Quenched free energy of a disordered hard-core gas on a ladder

No two neighbouring sites of an infinite two-leg ladder may both be occupied. A step adds a rung, with weight u for a particle on the first leg, v for one on the second, or w if it is empty. Steps are independently of type A with v = 4 or B with v = 6, equally likely, and u = 1 and w = 1 throughout. Bound γ = lim ⟨ln Z⟩/N = −βf per step.

Bounds are rounded outwards (lower ones down, upper ones up), and the gaps between them come from the printed numbers.

The state is the last rung, 00, 10 or 01. From the old state (row) to the new (column), the transfer matrices are A = [1 1 4; 1 0 4; 1 1 0] and B = [1 1 6; 1 0 6; 1 1 0].

By Jensen, averaging Z itself bounds γ from above: (1/2)A + (1/2)B = [1 1 5; 1 0 5; 1 1 0] has the characteristic polynomial λ³ − λ² − 11λ − 5 and top eigenvalue 4.0340, so γ ≤ 1.3948. Multiplying each type's matrix by some c > 0 only adds ⟨ln c⟩ to γ, but can improve this annealed bound (Morita). Annealing shifts the types' frequencies to 0.462 and 0.538, and c = (7, 6) counters that. It gives [13 13 64; 13 0 64; 13 13 0]/2, with eigenvalue 26.0683, and subtracting (1/2) ln 7 + (1/2) ln 6 leaves γ ≤ 1.3919. Such weights on runs of 2, 3 and 4 steps give 1.391870, 1.391864 and 1.391861. From below, ln Z is convex in the entries' logarithms, so each entry may be replaced by its geometric mean: [1 1 4.899; 1 0 4.899; 1 1 0] has eigenvalue 4.0031, and γ ≥ 1.3870.

End the product of matrices with the column e = (2, 2, 1), which doesn't change γ. A step M after the k steps W multiplies Z by a weighted mean of the ratios of WMe's components to We's, whatever came earlier. So the mean logarithms of the least and greatest ratio bound γ.
k = 0: Ae = (8, 6, 4): 3 to 4; Be = (10, 8, 4): 4 to 5. So (1/2) ln 3 + (1/2) ln 4 ≤ γ ≤ (1/2) ln 4 + (1/2) ln 5, or 1.242 ≤ γ ≤ 1.498.
k = 1: AAe = (30, 24, 14): 7/2 to 4; ABe = (34, 26, 18): 17/4 to 9/2; BAe = (38, 32, 14): 7/2 to 4; BBe = (42, 34, 18): 21/5 to 9/2. So (1/2) ln(7/2) + (1/4) ln(17/4) + (1/4) ln(21/5) ≤ γ ≤ (1/2) ln 4 + (1/2) ln(9/2), or 1.346 ≤ γ ≤ 1.446.
k = 2: AAAe = (110, 86, 54): 43/12 to 27/7; AABe = (132, 106, 60): 30/7 to 53/12; ABAe = (126, 94, 70): 47/13 to 35/9; ABBe = (148, 114, 76): 38/9 to 57/13; BAAe = (138, 114, 54): 57/16 to 27/7; BABe = (168, 142, 60): 30/7 to 71/16; BBAe = (154, 122, 70): 61/17 to 35/9; BBBe = (184, 150, 76): 38/9 to 75/17. So 1.362 ≤ γ ≤ 1.420.
k = 3: AAAAe = (412, 326, 196): 98/27 to 163/43; AAABe = (478, 372, 238): 186/43 to 119/27; AABAe = (500, 406, 220): 11/3 to 203/53; AABBe = (566, 452, 262): 226/53 to 131/30; ABAAe = (468, 354, 252): 18/5 to 177/47; ABABe = (550, 408, 310): 204/47 to 31/7; ABBAe = (556, 434, 276): 69/19 to 217/57; ABBBe = (638, 488, 334): 244/57 to 167/38; BAAAe = (520, 434, 196): 98/27 to 217/57; BAABe = (598, 492, 238): 82/19 to 119/27; BABAe = (640, 546, 220): 11/3 to 273/71; BABBe = (718, 604, 262): 302/71 to 131/30; BBAAe = (576, 462, 252): 18/5 to 231/61; BBABe = (670, 528, 310): 264/61 to 31/7; BBBAe = (696, 574, 276): 69/19 to 287/75; BBBBe = (790, 640, 334): 64/15 to 167/38. So 1.373 ≤ γ ≤ 1.410.

Gaps are relative to the plain annealed bound's excess over the last row's midpoint, 0.0029.
k | sequences | γ ≥ | γ ≤ | gap | time
3 | 16 | 1.373 | 1.410 | 1276% | <0.01 s
4 | 32 | 1.380 | 1.404 | 828% | <0.01 s
5 | 64 | 1.384 | 1.399 | 517% | <0.01 s
6 | 128 | 1.3876 | 1.3963 | 300% | <0.01 s
7 | 256 | 1.3891 | 1.3945 | 186% | <0.01 s
8 | 512 | 1.3902 | 1.3936 | 117% | <0.01 s
10 | 2,048 | 1.3912 | 1.3926 | 48% | 0.01 s
12 | 8,192 | 1.39161 | 1.39212 | 18% | 0.04 s
14 | 32,768 | 1.39176 | 1.39196 | 6.9% | 0.1 s
16 | 131,072 | 1.391821 | 1.391899 | 2.7% | 0.6 s
18 | 524,288 | 1.391844 | 1.391875 | 1.1% | 3 s

The periodic chain AB = [6 5 12; 5 5 6; 2 1 12] grows at 1.4067 per step, above γ. Long pure stretches, with eigenvalues 3.7136 and 4.3258, give 1.3883, below γ.